Building the Kantorovich potential of three electrons on 11 sites of a honeycomb lattice

A finite lattice model has three electrons, at most one per site. Along two unit vectors at 60°, the sites are A (2,0), B (3,0), C (1,1), D (3,1), E (4,1), F (1,2), G (2,2), H (4,2), J (0,3), K (2,3), L (3,3):

   A B
  C   D E
   F G   H
  J   K L

The Coulomb pair energy 60/r is rounded to w = 60, 35, 30, 23, 20, 17, 17 at squared distances r² = 1, 3, 4, 7, 9, 12, 13. The mean occupations are ρ = A 0.2, B 0.2, C 0.4, D 0.2, E 0.2, F 0.8, G 0.2, H 0.2, J 0.2, K 0.2, L 0.2. A plan is a mixture of configurations (lists of occupied sites) with these means, and V is the least mean repulsion of any plan. No quantum state with these occupations has less.

The pair energies are
   B  C  D  E  F  G  H  J  K  L
A 60 60 35 23 35 30 17 23 20 17
B    35 60 35 30 35 23 20 23 20
C       30 20 60 35 17 35 23 17
D          60 35 60 35 23 35 30
E             23 35 60 17 30 35
F                60 20 60 35 23
G                   30 35 60 35
H                      17 35 60
J                         30 20
K                            60

Given any potential u on the sites, call a configuration's repulsion minus its sum of u its net energy. If c is the lowest of the 165 net energies, averaging gives V ≥ c + Σ u_i ρ_i. Start from u = 0. The lowest configuration is AHJ, so V ≥ c = 17 + 23 + 17 = 57.

If every lowest configuration has at most k electrons in a set S, but ρ(S) > k, raising u on S by δ gains δ(ρ(S) − k), until a fuller configuration ties. Each step scans many sets for an S with a large gain. It lists the configurations that are lowest, then one that ties with them soonest and its present net energy.
1. S = DFGK has ρ = 1.4 but gets none from AHJ. AFH has 1 there, at 72, so δ = 15. Now u = (0, 0, 0, 15, 0, 15, 15, 0, 0, 15, 0), c = 57, V ≥ 78.
2. S = CFGJ has ρ = 1.6 but gets at most 1 from AFH, AHJ, AHK. CGH has 2 there, at 82 − 15 = 67, so δ = 10. Now u = (0, 0, 10, 15, 0, 25, 25, 0, 10, 15, 0), c = 47, V ≥ 84.
3. S = CF has ρ = 1.2 but gets at most 1 from AFH, AHJ, CGH, GHJ. CFH has 2 there, at 97 − 10 − 25 = 62, so δ = 15. Now u = (0, 0, 25, 15, 0, 40, 25, 0, 10, 15, 0), c = 32, V ≥ 87.
4. S = FGJ has ρ = 1.2 but gets 1 from AFH, CFH, CGH. CGJ has 2 there, at 105 − 25 − 25 − 10 = 45, so δ = 13. Now u = (0, 0, 25, 15, 0, 53, 38, 0, 23, 15, 0), c = 19, V ≥ 89.6.
5. S = ABCDEFG has ρ = 2.2 but gets 2 from AFH, CFH, CGH, CGJ, FGH. CEF has 3 there, at 103 − 25 − 53 = 25, so δ = 6. Now u = (6, 6, 31, 21, 6, 59, 44, 0, 23, 15, 0), c = 7, V ≥ 90.8.
6. S = BD has ρ = 0.4 but gets none from AFH, CEF, CFH, CGH, CGJ, FGH. BFH has 1 there, at 73 − 6 − 59 = 8, so δ = 1. Now u = (6, 7, 31, 22, 6, 59, 44, 0, 23, 15, 0), c = 7, V ≥ 91.2.

The lowest configurations can now be mixed into ρ, and such a plan attains the bound:
probability | configuration | repulsion | sum of u
0.2 | AFH | 35 + 17 + 20 = 72 | 65
0.2 | BFK | 30 + 23 + 35 = 88 | 81
0.2 | CEF | 20 + 60 + 23 = 103 | 96
0.2 | CGJ | 35 + 35 + 35 = 105 | 98
0.2 | DFL | 35 + 30 + 23 = 88 | 81
Hence V = 0.2·72 + 0.2·88 + 0.2·103 + 0.2·105 + 0.2·88 = 91.2, which is 50.84 below the mean field, Σ_{i<j} w_ij ρ_i ρ_j = 142.04. Relative to that 50.84, the gap was 67% initially, 26% after step 1, 8.3% after step 3 and 0.79% after step 5.